Exactly solvable pieces for the spin-1/2 Heisenberg model on a modulated diamond lattice, J = (1/3, 3/4, 1, −1/2)

Spins 1/2 sit on an infinite diamond lattice with a periodic pattern of couplings. Its 3D cell has eight sites (A1 to A4, B1 to B4), and A4(−1,−1,0) is A4 shifted by (−1,−1,0) cells. Each cell's 16 bonds form four symmetry classes:
class 1, J₁ = 1/3: A1–A4(−1,−1,0), A2–A3 (making dimers)
class 2, J₂ = 3/4: A1–B1, A1–B3, A2–B2, A2–B4(0,0,1), A3–B1(0,1,0), A3–B3(0,1,1), A4–B2, A4–B4 (making chains)
class 3, J₃ = 1: A1–A4(0,−1,0), A2–A3(1,0,0) (making dimers)
class 4, J₄ = −1/2: B1–B2, B1–B2(−1,0,0), B3–B4, B3–B4(−1,0,0) (making chains)
H = Σ J Sᵢ·Sⱼ counts each bond once, with ħ = 1. Bound the ground-state energy per site, e.

Decimal bounds are rounded outwards (lower ones down, upper ones up). Gaps and percentages come from the printed numbers.

Let cₖ be the mean of ⟨S·S⟩ over class k. The classes have 1/4, 1, 1/4 and 1/2 bonds per site, so e = (1/12)c₁ + (3/4)c₂ + (1/4)c₃ − (1/4)c₄. An operator inequality on a small piece, averaged over its symmetry copies, constrains c₁, c₂, c₃ and c₄ in any state. Minimizing e under such constraints gives a lower bound. A piece's sites are numbered as listed, and a sum of spins shares its letter with its quantum number.

Single bonds allow −3/4 ≤ c₁, c₂, c₃, c₄ ≤ 1/4, so e ≥ −7/8, with the optimum c = (−3/4, −3/4, −3/4, 1/4).

Stars.
(a) On the two-arm star {A1, B1, B3}, K = S₂+S₃ and T = S₁+K give S₁·K = (1/2)T(T+1) − (1/2)K(K+1) − 3/8, with minimum −1 at (K, T) = (1, 1/2) (next 0 at (0, 1/2), then 1/2 at (1, 3/2)). Its two bonds of class 2 give 2c₂ ≥ −1, which the last optimum's −3/2 violates.
(b) On the three-arm star {A1, B1, B3, A4(0,−1,0)}, K = S₂+S₃+S₄ and T = S₁+K give S₁·K = (1/2)T(T+1) − (1/2)K(K+1) − 3/8, with minimum −5/4 at (K, T) = (3/2, 1) (next −3/4 at (1/2, 0), then 1/4 at (1/2, 1)). Its bonds 1–2, 1–3 (class 2) and 1–4 (class 3) give 2c₂ + c₃ ≥ −5/4, which the last optimum's −9/4 violates.
(c) The three-arm star {A1, B1, B3, A4(−1,−1,0)} has the levels of (b). Its bonds 1–4 (class 1) and 1–2, 1–3 (class 2) give c₁ + 2c₂ ≥ −5/4, which the last optimum's −9/4 violates.
By c₄ ≤ 1/4, (a), (b) and (c), e = (1/4)(−c₄) + (1/24)(2c₂) + (1/4)(2c₂ + c₃) + (1/12)(c₁ + 2c₂) ≥ −1/16 − 1/24 − 5/16 − 5/48 = −25/48, now at c = (−1/4, −1/2, −1/4, 1/4).

Trial states give upper bounds.
Put A3, B1, B2, B3 and B4 down and A1, A2 and A4 up, reversing with each step along the second axis. Then 2 of 2, 8 of 8, 2 of 2 and 0 of 4 bonds are antiparallel, so c = (−1/4, −1/4, −1/4, 1/4) and e ≤ −1/3 < −0.3333.
On each antiparallel bond of class 2 or 3, with i up and j down, now apply exp(−2iθ SˣᵢSʸⱼ), and write s = sin θ, u = cos θ. These gates commute, and a partner of spin S shortens a site's mean spin by u^(2S). Summing 2S over a site's partners gives m = 3 (A1, A2, A3, A4) and 2 (B1, B2, B3, B4). With g = uᵐ⁻¹, a gated bond's ⟨S·S⟩ is multiplied by gᵢgⱼ + s(gᵢ + gⱼ), and any other's by u^(2S) for each partner that its ends don't share:
  c₁ = −(1/4)u⁶
  c₂ = −(1/4)u³ − (1/4)su − (1/4)su²
  c₃ = −(1/4)u⁴ − (1/2)su²
  c₄ = (1/4)u⁴
At s = 0.34, c ≈ (−0.1729, −0.3630, −0.3459, 0.1955) and e ≤ −0.4220.

Each row keeps the pieces above it, except in the last column. Gaps run from the exact fractions above to the −0.4220 of the gated state, relative to its magnitude.
pieces added | inequalities kept for these pieces (the strongest for each left side) | e ≥ | gap | e ≥ from these and single bonds
single bonds | 8 | −0.8750 | 107% | −0.8750
stars | 12 | −0.5209 | 23% | −0.5209
Of the inequalities kept in all rows together, nine aren't printed above, as no bound in the table needs them.

So −0.5209 ≤ e ≤ −0.4220. The gated state leaves slack 0.0545 in c₄ ≤ 1/4, 0.2740 in (a), 0.1781 in (b) and 0.3511 in (c). Multiplied by 1/4, 1/24, 1/4 and 1/12, that is 14%, 12%, 45% and 30% of the gap of 0.0989 (101% in all, owing to rounding). With e ≤ −0.4220, the inequalities above force −0.500 ≤ c₂ ≤ −0.146; c₃ ≤ 0.146; c₄ ≥ −0.146.

Varying J₂ alone also uses:
  c₁ + c₃ ≥ −1, from equal weights on the two-arm star {A1, A4(0,−1,0), A4(−1,−1,0)}
  c₁ + 2c₂ + c₃ ≥ −3/2, from equal weights on the four-arm star {A1, B1, B3, A4(0,−1,0), A4(−1,−1,0)}
The bound is then a broken line:
J₂ | optimal c | e ≥
0 to 1/2 | (−1/4, −1/4, −3/4, 1/4) | −13/48 − (1/4)J₂
1/2 to 2 | (−1/4, −1/2, −1/4, 1/4) | −7/48 − (1/2)J₂